Envelope bounds from Coulomb and oscillator tangents

(a) A particle in two dimensions has H = −∇² + V with V = r/2 + (1/2) ln r + 8 ln(r + 1) (ħ²/2m = 1). E(n, ℓ) is the level with n radial nodes and angular momentum ℓ. Enclose E(0, 2), E(1, 2) and E(1, 5).
(b) As in (a), with V = r/2 + (1/2) ln r + 8 ln(r + 4).

Bounds are rounded outwards (lower ones down, upper ones up). Percentage gaps come from the rounded numbers as printed.

(a) Here V′ = 1/2 + 1/(2r) + 8/(r + 1), and
  (r²V′)′ = 1/2 + 8r(r + 2)/(r + 1)² + r ≥ 0
  (V′/r)′ = −1/r³ − 8(2r + 1)/(r²(r + 1)²) − 1/(2r²) ≤ 0
So V is convex in −1/r and concave in r². It lies above each tangent A − Z/r, with levels A − Z²/(2n + 2ℓ + 1)², and below each tangent B + ω²r², with levels B + ω(4n + 2ℓ + 2).

E(0, 2). The best Coulomb contact solves r³V′ = 25/2, near r = 1.45. At r = 3/2, Z = r²V′ = 363/40 and A = V + rV′ = 34/5 + 8 ln(5/2) + ln(3/2)/2, so E ≥ 34/5 + 8 ln(5/2) + ln(3/2)/2 − (363/200)² > 11.03. For the oscillator r³V′ = 18 near 1.68. At r = 5/3, ω² = V′/(2r) = 57/50 and B = V − rV′/2 = −7/3 + 8 ln(8/3) + ln(5/3)/2, so E ≤ −7/3 + 8 ln(8/3) + ln(5/3)/2 + 6√(57/50) < 12.18.

E(1, 2). The best Coulomb contact solves r³V′ = 49/2, near r = 1.91. At r = 2, Z = r²V′ = 41/3 and A = V + rV′ = 47/6 + 8 ln 3 + (1/2) ln 2, so E ≥ 47/6 + 8 ln 3 + (1/2) ln 2 − (41/21)² > 13.15. For the oscillator r³V′ = 50 near 2.57. At r = 5/2, ω² = V′/(2r) = 209/350 and B = V − rV′/2 = −139/56 + 8 ln(7/2) + ln(5/2)/2, so E ≤ −139/56 + 8 ln(7/2) + ln(5/2)/2 + 10√(209/350) < 15.73.

E(1, 5). The best Coulomb contact solves r³V′ = 169/2, near r = 3.21. At r = 3, Z = r²V′ = 24 and A = V + rV′ = 19/2 + 8 ln 4 + (1/2) ln 3, so E ≥ 19/2 + 8 ln 4 + (1/2) ln 3 − (24/13)² > 17.73. For the oscillator r³V′ = 128 near 3.82. At r = 4, ω² = V′/(2r) = 89/320 and B = V − rV′/2 = −49/20 + 8 ln 5 + (1/2) ln 4, so E ≤ −49/20 + 8 ln 5 + (1/2) ln 4 + 16√(89/320) < 19.56.

The bounds, and their gap as a share of the state's kinetic energy, are
level | lower | upper | numerical (uncertified) | kinetic energy (uncertified) | gap
E(0, 2) | 11.03 | 12.18 | 11.712 | 3.08 | 37%
E(1, 2) | 13.15 | 15.73 | 14.760 | 3.58 | 72%
E(1, 5) | 17.73 | 19.56 | 18.808 | 4.25 | 43%

(b) Here V′ = 1/2 + 1/(2r) + 8/(r + 4), and
  (r²V′)′ = 1/2 + 8r(r + 8)/(r + 4)² + r ≥ 0
  (V′/r)′ = −1/r³ − 16(r + 2)/(r²(r + 4)²) − 1/(2r²) ≤ 0
So V is convex in −1/r and concave in r².

E(0, 2). The best Coulomb contact solves r³V′ = 25/2, near r = 1.80. At r = 7/4, Z = r²V′ = 4907/736 and A = V + rV′ = 431/92 + 8 ln(23/4) + ln(7/4)/2, so E ≥ 431/92 + 8 ln(23/4) + ln(7/4)/2 − (4907/3680)² > 17.18. For the oscillator r³V′ = 18 near 2.06. At r = 2, ω² = V′/(2r) = 25/48 and B = V − rV′/2 = −13/12 + 8 ln 6 + (1/2) ln 2, so E ≤ −13/12 + 8 ln 6 + (1/2) ln 2 + 6√(25/48) < 17.93.

E(1, 2). The best Coulomb contact solves r³V′ = 49/2, near r = 2.31. At r = 5/2, Z = r²V′ = 1255/104 and A = V + rV′ = 79/13 + 8 ln(13/2) + ln(5/2)/2, so E ≥ 79/13 + 8 ln(13/2) + ln(5/2)/2 − (1255/728)² > 18.53. For the oscillator r³V′ = 50 near 3.03. At r = 3, ω² = V′/(2r) = 19/63 and B = V − rV′/2 = −17/14 + 8 ln 7 + (1/2) ln 3, so E ≤ −17/14 + 8 ln 7 + (1/2) ln 3 + 10√(19/63) < 20.40.

E(1, 5). The best Coulomb contact solves r³V′ = 169/2, near r = 3.70. At r = 7/2, Z = r²V′ = 2513/120 and A = V + rV′ = 116/15 + 8 ln(15/2) + ln(7/2)/2, so E ≥ 116/15 + 8 ln(15/2) + ln(7/2)/2 − (2513/1560)² > 21.88. For the oscillator r³V′ = 128 near 4.33. At r = 4, ω² = V′/(2r) = 13/64 and B = V − rV′/2 = −5/4 + 8 ln 8 + (1/2) ln 4, so E ≤ −5/4 + 8 ln 8 + (1/2) ln 4 + 16√(13/64) < 23.29.

The bounds, and their gap as a share of the state's kinetic energy, are
level | lower | upper | numerical (uncertified) | kinetic energy (uncertified) | gap
E(0, 2) | 17.18 | 17.93 | 17.670 | 2.06 | 36%
E(1, 2) | 18.53 | 20.40 | 19.833 | 2.58 | 72%
E(1, 5) | 21.88 | 23.29 | 22.800 | 3.29 | 43%